Density-matrix bounds for BeAlH as the orbital space grows

The model geometry is Cs, with these bond lengths in Å: Be–Al 2.54; Al–H 1.66. Angle: H–Al–Be 92°. H(M) is the Coulomb Hamiltonian of 6 electrons in the 3 highest filled orbitals of restricted Hartree–Fock/cc-pVDZ and the first M − 3 of their MP2 natural virtual orbitals, with 6 inner orbitals (5 a′, 1 a″) kept full. This finite model is defined by its integrals in double precision, and its lower bounds say nothing about the continuum.

Orbitals (Cs labels; main atomic weights; outer means beyond the valence shells):
1 (a′): σ(Be–Al, Al–H); Al 3s 50%, H 1s 34%
2 (a′): σ(Be–Al, Al–H); Be 2s 47%, Al 3p 29%
3 (a′): σ*(Be–Al); Al 3p 34%, Al 3s 32%, Be 2s 24%
4 (a′): σ(Be–Al); Al 3p 51%, Be 2p 33%
5 (a′): in-plane π(Be–Al); Be 2p 68%, H 1s 12%
6 (a″): π(Be–Al); Al 3p 72%, Be 2p 16%, non-valence 12%
7 (a″): π*(Be–Al); Be 2p 81%, Al 3p 14%
8 (a′): mixed; Al 3p 43%, Be 2p 28%
9 (a′): σ*(Be–Al); Be 2p 47%, Al 3p 20%, non-valence 10%
10 (a′), 11 (a′): outer
12 (a″): outer Al d

E(M) is its lowest singlet eigenvalue, in millihartree (mEh) from the Hartree–Fock determinant Φ, at −257.0205 hartree. How tight are the lower bounds at M = 4, 6, 7, 8, 9, 11 and 12, and does a bound for one space hold in the next?

Energy bounds are rounded outwards (lower ones down, upper ones up), and the tabulated MP2, CCSD and CCSD(T) energies towards E. The gaps and percentages that follow come from the printed numbers, and are rounded up where marked ≤.

⟨H⟩ is linear in the one- and two-electron density matrices (the moments), so its minimum under conditions that every state obeys is a lower bound, here certified in interval arithmetic. The minimizing moments are called the optimum. With annihilators a, occupations n = a†a and their total N, ⟨B†B⟩ ≥ 0 for any linear combination B of monomials aa (D), a†a† (Q) or a†a (G). For aaa (T1) or a†aa (T2), the three-electron terms cancel in ⟨B†B + BB†⟩ ≥ 0. The moments are spin-invariant, and obey the sum rules ⟨X(N − 6)⟩ = ⟨XS_z⟩ = 0 for X = 1 or a†a.

The MP2 occupations of orbitals 4 to 12 are 0.042, 0.019, 0.019, 0.015, 0.014, 0.0099, 0.0058, 0.0050, 0.0048. Full CI gives the trial states Ψ, which are numerically exact.
M | determinants | totally symmetric singlet functions | distinct moments | E ≤
4 | C(4,3)² = 16 | 10 | 86 | −21.6272
6 | C(6,3)² = 400 | 100 | 237 | −40.4180
7 | C(7,3)² = 1,225 | 260 | 365 | −56.538
8 | C(8,3)² = 3,136 | 616 | 616 | −68.939
9 | C(9,3)² = 7,056 | 1,316 | 990 | −82.123
11 | C(11,3)² = 27,225 | 4,815 | 2,269 | −95.87
12 | C(12,3)² = 48,400 | 8,029 | 2,913 | −101.59

Lower bounds, each with its gap over the correlation energy −E(M) and its seconds (– was not run):
M | DQ | DQG | DQG+T1 | DQG+T1+T2
4 | −21.6273 (≤ 0.00047%, 0.01) | −21.6273 (≤ 0.00047%, 0.02) | −21.6273 (≤ 0.00047%, 0.02) | −21.6273 (≤ 0.00047%, 0.05)
6 | −74.1 (83%, 0.03) | −46.95 (16%, 0.05) | −42.060 (4.1%, 0.09) | −40.5226 (0.26%, 0.5)
7 | −273 (383%, 0.04) | −66.14 (17%, 0.08) | −60.70 (7.4%, 0.2) | −56.775 (0.42%, 1.3)
8 | −354 (413%, 0.2) | −84.22 (22%, 0.3) | −77.61 (13%, 0.7) | −69.503 (0.82%, 5.8)
9 | −402 (390%, 0.6) | −98.24 (20%, 0.9) | −93.16 (13%, 1.5) | −82.782 (0.80%, 16)
11 | −459 (379%, 4.1) | −114.27 (19%, 5.6) | −111.01 (16%, 14) | –
12 | −497 (389%, 7.6) | −121.23 (19%, 9.1) | −118.33 (16%, 22) | –
At M = 4 there are only two holes, for which Q is exact.

At M = 6 (moments are uncertified), the DQG optimum violates T1, for example on orbitals 2 [σ(Be–Al, Al–H)], 3 [σ*(Be–Al)], 4 [σ(Be–Al)] and 5 [in-plane π(Be–Al)]. Take B₁ = a₅↑a₃↑a₂↑ and B₂ = a₄↑a₃↑a₂↑ (braces are anticommutators).
rounded mean of | Ψ | DQG
{B₁†, B₁} = n₂↑n₃↑n₅↑ + (1−n₂↑)(1−n₃↑)(1−n₅↑) = 1 − n₂↑ − n₃↑ − n₅↑ + n₂↑n₃↑ + n₂↑n₅↑ + n₃↑n₅↑ | 0.0026 | 0.0065
{B₂†, B₂} = n₂↑n₃↑n₄↑ + (1−n₂↑)(1−n₃↑)(1−n₄↑) | 0.0020 | 0.0008
{B₁†, B₂} = [n₂↑n₃↑ − (1−n₂↑)(1−n₃↑)]a†₅↑a₄↑ = −(1 − n₂↑ − n₃↑)a†₅↑a₄↑ | −0.0010 | −0.0056
In the last column the cross term's size exceeds the Cauchy–Schwarz limit √(0.0065×0.0008) = 0.0023. For B = B₁ + B₂, ⟨B†B + BB†⟩ = 0.0065 + 0.0008 − 2×0.0056 = −0.0039, against 0.0026 in Ψ. Alone, this 2×2 block gives E ≥ −46.91, closing 0.6% of the gap.

At M = 6, the DQG optimum violates T2, for example on orbitals 3 [σ*(Be–Al)], 4 [σ(Be–Al)] and 5 [in-plane π(Be–Al)]. Take B₁ = a†₅↓a₄↑a₃↑ and B₂ = a†₅↓a₅↑a₃↑.
rounded mean of | Ψ | DQG
{B₁†, B₁} = n₃↑n₄↑(1−n₅↓) + (1−n₃↑)(1−n₄↑)n₅↓ = n₅↓ + n₃↑n₄↑ − n₃↑n₅↓ − n₄↑n₅↓ | 0.0133 | 0.0084
{B₂†, B₂} = n₃↑n₅↑(1−n₅↓) + (1−n₃↑)(1−n₅↑)n₅↓ | 0.0020 | 0.0009
{B₁†, B₂} = [n₃↑(1−n₅↓) − (1−n₃↑)n₅↓]a†₄↑a₅↑ = (n₃↑ − n₅↓)a†₄↑a₅↑ | −0.0015 | −0.0049
In the last column the cross term's size exceeds the Cauchy–Schwarz limit √(0.0084×0.0009) = 0.0027. For B = B₁ + 2B₂, ⟨B†B + BB†⟩ = 0.0084 + 4×0.0009 − 4×0.0049 = −0.0076, against 0.0153 in Ψ. Alone, this 2×2 block gives E ≥ −46.91, closing 0.6% of the gap.

At M = 7, the DQG optimum violates T1, for example on orbitals 1, 2 [σ(Be–Al, Al–H)], 3 [σ*(Be–Al)] and 5 [in-plane π(Be–Al)]. Take B₁ = a₅↑a₃↑a₂↑, B₂ = a₅↑a₃↑a₁↑ and B₃ = a₅↑a₂↑a₁↑.
rounded mean of | Ψ | DQG
{B₁†, B₁} = n₂↑n₃↑n₅↑ + (1−n₂↑)(1−n₃↑)(1−n₅↑) = 1 − n₂↑ − n₃↑ − n₅↑ + n₂↑n₃↑ + n₂↑n₅↑ + n₃↑n₅↑ | 0.0034 | 0.0090
{B₂†, B₂} = n₁↑n₃↑n₅↑ + (1−n₁↑)(1−n₃↑)(1−n₅↑) | 0.0089 | 0.0074
{B₃†, B₃} = n₁↑n₂↑n₅↑ + (1−n₁↑)(1−n₂↑)(1−n₅↑) | 0.0036 | 0.0039
{B₁†, B₂} = [n₃↑n₅↑ − (1−n₃↑)(1−n₅↑)]a†₂↑a₁↑ = −(1 − n₃↑ − n₅↑)a†₂↑a₁↑ | 0.0009 | −0.0049
{B₁†, B₃} = −[n₂↑n₅↑ − (1−n₂↑)(1−n₅↑)]a†₃↑a₁↑ = (1 − n₂↑ − n₅↑)a†₃↑a₁↑ | 0.0027 | 0.0062
{B₂†, B₃} = [n₁↑n₅↑ − (1−n₁↑)(1−n₅↑)]a†₃↑a₂↑ = −(1 − n₁↑ − n₅↑)a†₃↑a₂↑ | 0.0034 | 0.0000
For B = 2B₁ + B₂ − 2B₃, the last column gives ⟨B†B + BB†⟩ = 4×0.0090 + 0.0074 + 4×0.0039 − 4×0.0049 − 8×0.0062 − 4×0.0000 = −0.0102, against 0.0053 in Ψ. Alone, this 3×3 block gives E ≥ −66.11, closing 0.3% of the gap.

At M = 7, the DQG optimum violates T2, for example on orbitals 2 [σ(Be–Al, Al–H)], 3 [σ*(Be–Al)] and 4 [σ(Be–Al)]. Take B₁ = a†₂↓a₄↑a₃↑ and B₂ = a†₄↓a₄↑a₃↑.
rounded mean of | Ψ | DQG
{B₁†, B₁} = (1−n₂↓)n₃↑n₄↑ + n₂↓(1−n₃↑)(1−n₄↑) = n₂↓ − n₂↓n₃↑ − n₂↓n₄↑ + n₃↑n₄↑ | 0.0270 | 0.0241
{B₂†, B₂} = n₃↑n₄↑(1−n₄↓) + (1−n₃↑)(1−n₄↑)n₄↓ | 0.0020 | 0.0004
{B₁†, B₂} = −[n₃↑n₄↑ − (1−n₃↑)(1−n₄↑)]a†₄↓a₂↓ = (1 − n₃↑ − n₄↑)a†₄↓a₂↓ | 0.0003 | −0.0071
In the last column the cross term's size exceeds the Cauchy–Schwarz limit √(0.0241×0.0004) = 0.0031. For B = B₁ + 3B₂, ⟨B†B + BB†⟩ = 0.0241 + 9×0.0004 − 6×0.0071 = −0.0149, against 0.0468 in Ψ. Alone, this 2×2 block gives E ≥ −66.11, closing 0.3% of the gap.

The best bounds enclose the fall in E at each step. The last two columns name the first trial state that lies below the smaller space's lower bound.
step | at least | at most | undercuts DQG | undercuts DQ
4 → 6 | −21.6273 − (−40.4180) = 18.7907 | −21.6272 − (−40.5226) = 18.8954 | M = 6 | M = 6
6 → 7 | −40.5226 − (−56.538) = 16.0154 | −40.4180 − (−56.775) = 16.357 | M = 7 | M = 9
7 → 8 | −56.775 − (−68.939) = 12.164 | −56.538 − (−69.503) = 12.965 | M = 8 | none here
8 → 9 | −69.503 − (−82.123) = 12.62 | −68.939 − (−82.782) = 13.843 | M = 11 | none here
9 → 11 | −82.782 − (−95.87) = 13.088 | −82.123 − (−111.01) = 28.887 | M = 12 | none here
11 → 12 | −111.01 − (−101.59) = −9.42, but 0 since the spaces are nested | −95.87 − (−118.33) = 22.46 | none here | none here
So a bound does not carry over: the best one for M = 4, 6, 7, 8 or 9 is provably false in the next space.

Floating-point approximations, and the side of E(M) on which the bounds put them:
M | MP2 | CCSD | CCSD(T)
4 | −11.0 above | −21.6273 undecided | −21.6273 undecided
6 | −22.1 above | −40.08 above | −40.233 above
7 | −31.0 above | −56.02 above | −56.28 above
8 | −40.2 above | −67.96 above | −68.50 above
9 | −48.5 above | −80.75 above | −81.54 above
11 | −59.0 above | −93.92 above | −95.15 above
12 | −64.1 above | −99.60 above | −100.85 above
With all 28 virtual orbitals, MP2 gives −89.5.